Glauber dynamics of a lattice gas on the ruby lattice 3.4.6.4

Every site of the ruby lattice 3.4.6.4 (each site has 2 hexagon bonds and 2 triangle bonds) has a particle (●) or none (○). A configuration's weight has a factor 1/4 per hexagon bond with both ends occupied, 0 per triangle bond with both ends occupied and 2/3 per particle. At rate 1 each site is redrawn given the rest. Bound the generator's least nonzero decay rate Δ, for all large periodic systems whose sides are multiples of 6 cells.

All bounds and ranges are rounded outwards (lower limits down, upper ones up). The percentage width comes from the printed bounds.

Dobrushin's bound. A one-site difference between two coupled copies heals at rate 1. It spreads to a neighbour no faster than its influence, the total variation by which it changes that neighbour's law. So Δ ≥ 1 − Σ influence. Throughout, outside neighbours are treated as independent, even if shared or adjacent, which only adds cases. A site's law, as one neighbour (the partner) changes, with one row for each value of its odds:
other neighbours | odds ●:○ without the partner | P(●) if the partner is ●, ○ | influence
hexagon bond:
hexagon ●, triangle ●● | 0:1 | 0, 0 | 0
hexagon ●, triangle ○○ | 1:6 | 1/25, 1/7 | 18/175
hexagon ○, triangle ○○ | 2:3 | 1/7, 2/5 | 9/35
triangle bond:
hexagon ●●, triangle ● | 0:1 | 0, 0 | 0
hexagon ●●, triangle ○ | 1:24 | 0, 1/25 | 1/25
hexagon ●○, triangle ○ | 1:6 | 0, 1/7 | 1/7
hexagon ○○, triangle ○ | 2:3 | 0, 2/5 | 2/5
Here 1 − (2·9/35 + 2·2/5) is −11/35, so it fails.

Pairs. Minus the generator is a sum H of projectors hₓ = 1 − (conditional average over site x), which commute unless adjacent, so H² ≥ H + Σ{h,h′} over bonds. Also {h,h′} ≥ −c(h + h′), with c the two sites' maximal correlation given the rest. The largest distinct values:
bond | their odds without each other | joint weights | c²
hexagon | 2:3, 2:3 | [[1,6], [6,9]] | 27²/(7·15·7·15) = 81/1225
triangle | 2:3, 2:3 | [[0,2], [2,3]] | 4²/(2·5·2·5) = 4/25
So the largest c on each bond equals the largest influence, and this gains nothing on Dobrushin.

Clusters. A semidefinite program shares the products in H² among the bonds and the connected sets of k sites, so that each set's Σb{h,h′} + Σah is ≥ 0 for every boundary. Then Δ ≥ 1 − Σa, summed over the sets that contain a site.
k | shapes | boundary cases | Δ ≥ (each a constant) | Δ ≥ (each a depends on the neighbours) | unknowns in the latter | seconds
2 | 2 | 14 | fails (≈ −0.31) | fails (≈ −0.093) | 7 | 0.02
3 | 3 | 70 | 0.141 | 0.240 | 34 | 0.08
4 | 7 | 335 | 0.211 | 0.286 | 99 | 0.6
Without the positive products of non-neighbours, k = 4 gives 0.233.

Upper bound. Δ ≤ ⟨H²⟩/⟨H⟩ for any test function. Take Σεₓuₓ, with u = 1, 0 on ●, ○ and ε having phases in multiples of π/3 whose differences have mean cosine −1 on hexagon bonds and −1/2 on triangle bonds (averaging over the pattern's symmetric images gives every such bond that mean). With dₓ = hₓuₓ, the ratio is 1 + 2Σ_bonds Re(ε*ε′)⟨dd′⟩/Σ_sites |ε|²⟨d²⟩. Each average lies between its extremes over all boundary conditions of a surrounding patch:
patch | ⟨d²⟩ | ⟨dd′⟩ hexagon | ⟨dd′⟩ triangle | Δ ≤
8 sites (0.01 s) | 0.086 to 0.204 | 0.0094 to 0.0403 | 0.0229 to 0.0654 | 0.796
10 sites (0.02 s) | 0.09 to 0.188 | 0.0094 to 0.037 | 0.0231 to 0.0555 | 0.778
14 sites (0.03 s) | 0.091 to 0.135 | 0.0103 to 0.0254 | 0.0255 to 0.0446 | 0.659
20 sites (0.6 s) | 0.105 to 0.133 | 0.0105 to 0.0167 | 0.0273 to 0.0398 | 0.637
Per cell, the last is 1 + (−12·0.0105 − 6·0.0273)/(6·0.133). So 0.286 ≤ Δ ≤ 0.637, a width of 55% of the upper bound.